A lower bound from overlapping impurity models for a C₁₄H₁₄ non-Kekulé diradical with one hexagon in the Hubbard model

The molecule is C₁₄H₁₄, with the SMILES [CH2]C(=C)C(=C)c1cccc(C=C)c1[CH2]. Its 14 carbons, numbered in that order, have one π orbital each, and the 14 bonds are 1–2–3, 4–5, 6–7–…–12, 13–14, 2–4, 4–6, 6–13 and 10–13. The Hamiltonian is H = −t Σ hᵢⱼ + U Σ nᵢ↑nᵢ↓, where hᵢⱼ = Σσ (c†ᵢσ cⱼσ + h.c.) hops along a bond. Here t = 1 and U = 4, so energies are in units of t.

We bound E₀, the lowest energy of this finite lattice model with 14 π electrons, by writing H as small impurity models plus free electrons.

Bounds are rounded outwards (lower ones down, upper ones up). Gaps and their percentages come from the printed numbers.

The Hückel levels are ±2.359, ±1.925, ±1.414, ±1.261, ±0.889, ±0.590 and 0 (twice), so 14 free electrons leave an open shell, with two in the two orbitals at 0. The best determinant found, which breaks spin symmetry with |n↑ − n↓| up to 0.89, gives −6.449 and a matrix-product state of bond dimension 320 gives E₀ ≤ −7.820. The difference, 1.371, serves as the correlation energy.

Let P be the spin-summed density matrix of free electrons at a temperature τ. For τ = 1, the best of seven tried for single atoms, the chemical potential is 0.00 and the occupations, each rounded from its full value, are 1.83, 1.75, 1.61, 1.56, 1.42, 1.29, 1.00 (×2), 0.71, 0.58, 0.44, 0.39, 0.25 and 0.17. In P, atom i is tied to just one other orbital, its bath fᵢ ∝ Σ Pᵢⱼcⱼ over j ≠ i. Since 4n↑n↓ = 2(n − 1)² + 2(n − 1), we take from H, for each atom, the two-orbital piece 2(nᵢ − 1)² − vΣσ(c†ᵢσfᵢσ + h.c.), with fᵢ normalized. What remains has no interaction, and the lowest energies of all the parts add up to a lower bound, although the fᵢ overlap. A piece's lowest energy is 1 − √(1 + 4v²). Below, fᵢ is row i of 100P, rounded and without its smallest entries, for the first of the equivalent atoms; v is tuned; and the slack is the piece's mean in the symmetry-averaged trial state less its bound.

atoms | fᵢ ∝ | v | energy ≥ | slack
1, 3 | 41c₂ − 3c₅ − 2c₆ | 0.42 | −0.3060 | 0.109
2 | 41c₁ + 41c₃ + 36c₄ − 2c₇ − 2c₁₃ | 0.85 | −0.9724 | 0.145
4 | 41c₅ + 36c₂ + 36c₆ − 2c₈ − 2c₁₀ − 2c₁₄ | 0.76 | −0.8195 | 0.157
5 | 41c₄ − 3c₁ − 3c₃ − 3c₇ − 2c₁₃ | 0.39 | −0.2683 | 0.068
6 | 39c₇ + 36c₄ + 36c₁₃ − 5c₉ − 2c₁ − 2c₃ − 2c₁₁ | 0.71 | −0.7368 | 0.175
7 | 41c₈ + 39c₆ − 5c₁₀ − 3c₅ − 2c₂ − 2c₁₄ | 0.57 | −0.5165 | 0.110
8 | 41c₇ + 41c₉ − 5c₁₃ − 2c₄ − 2c₁₁ | 0.67 | −0.6721 | 0.118
9 | 41c₈ + 39c₁₀ − 5c₆ − 3c₁₂ − 2c₁₄ | 0.56 | −0.5015 | 0.111
10 | 39c₉ + 38c₁₁ + 36c₁₃ − 5c₇ − 2c₄ | 0.73 | −0.7697 | 0.178
11 | 43c₁₂ + 38c₁₀ − 3c₁₄ − 2c₆ − 2c₈ | 0.63 | −0.6087 | 0.097
12 | 43c₁₁ − 3c₉ − 3c₁₃ | 0.43 | −0.3190 | 0.042
13 | 41c₁₄ + 36c₆ + 36c₁₀ − 5c₈ − 3c₁₂ − 2c₂ − 2c₅ | 0.75 | −0.8028 | 0.140
14 | 41c₁₃ − 3c₁₁ − 2c₄ − 2c₇ − 2c₉ | 0.43 | −0.3190 | 0.119

The 14 pieces add up to at least −7.9183. H's one-body matrix less theirs has eigenvalues e = ±0.547, ±0.253, ±0.101, ±0.048, ±0.014, ±0.001 and 0 (twice), and the remainder is Σ e(n − 1) over those orbitals. With 14 electrons Σ e(n − 1) is at least −1.928, so E₀ ≥ −1.928 − 7.9183 = −9.8463. The 14 pieces' slacks add up to 1.678, which is 83% of the 2.0263 between this and the upper bound.

With P unrounded, τ sets how far the baths reach. A piece can also be a bond with its baths (orthogonalized to it and each other), any one-body terms and tuned shares of U. Each bound is found and verified in about 0.2 s for atoms and 0.9 s for bonds, and gaps are shares of the correlation energy.

τ | neighbours' share of Σ Pᵢⱼ², i ≠ j | E₀ ≥ from 14 atoms | gap | E₀ ≥ from 14 bonds | gap
0.1 | 90% | −10.719 | 211% | −9.136 | 96%
0.2 | 91% | −10.570 | 201% | −9.064 | 91%
0.3 | 93% | −10.326 | 183% | −8.923 | 80%
0.5 | 96% | −9.976 | 157% | −8.651 | 61%
0.7 | 98% | −9.842 | 147% | −8.501 | 50%
1 | 99% | −9.812 | 145% | −8.418 | 44%
2 | 99.9% | −9.903 | 152% | −8.524 | 51%

Without baths, the bounds and gaps are −16.876 (661%) for atoms, −13.414 (408%) for bonds, −10.473 (194%) for triples and −8.710 (65%) for connected sets of four. At best, −8.418 ≤ E₀ ≤ −7.820. At other U, the best of those temperatures give:

U | best determinant | E₀ ≤ | τ | E₀ ≥ from atoms | gap | τ | E₀ ≥ from bonds | gap
0.5 | −15.228 | −15.289 | 0.1 | −15.641 | 577% | 0.2 | −15.397 | 177%
1 | −13.604 | −13.842 | 0.2 | −14.525 | 287% | 0.3 | −14.070 | 96%
2 | −10.525 | −11.350 | 0.5 | −12.660 | 159% | 0.7 | −11.777 | 52%
8 | −3.427 | −4.468 | 2 | −6.310 | 177% | 2 | −4.980 | 49%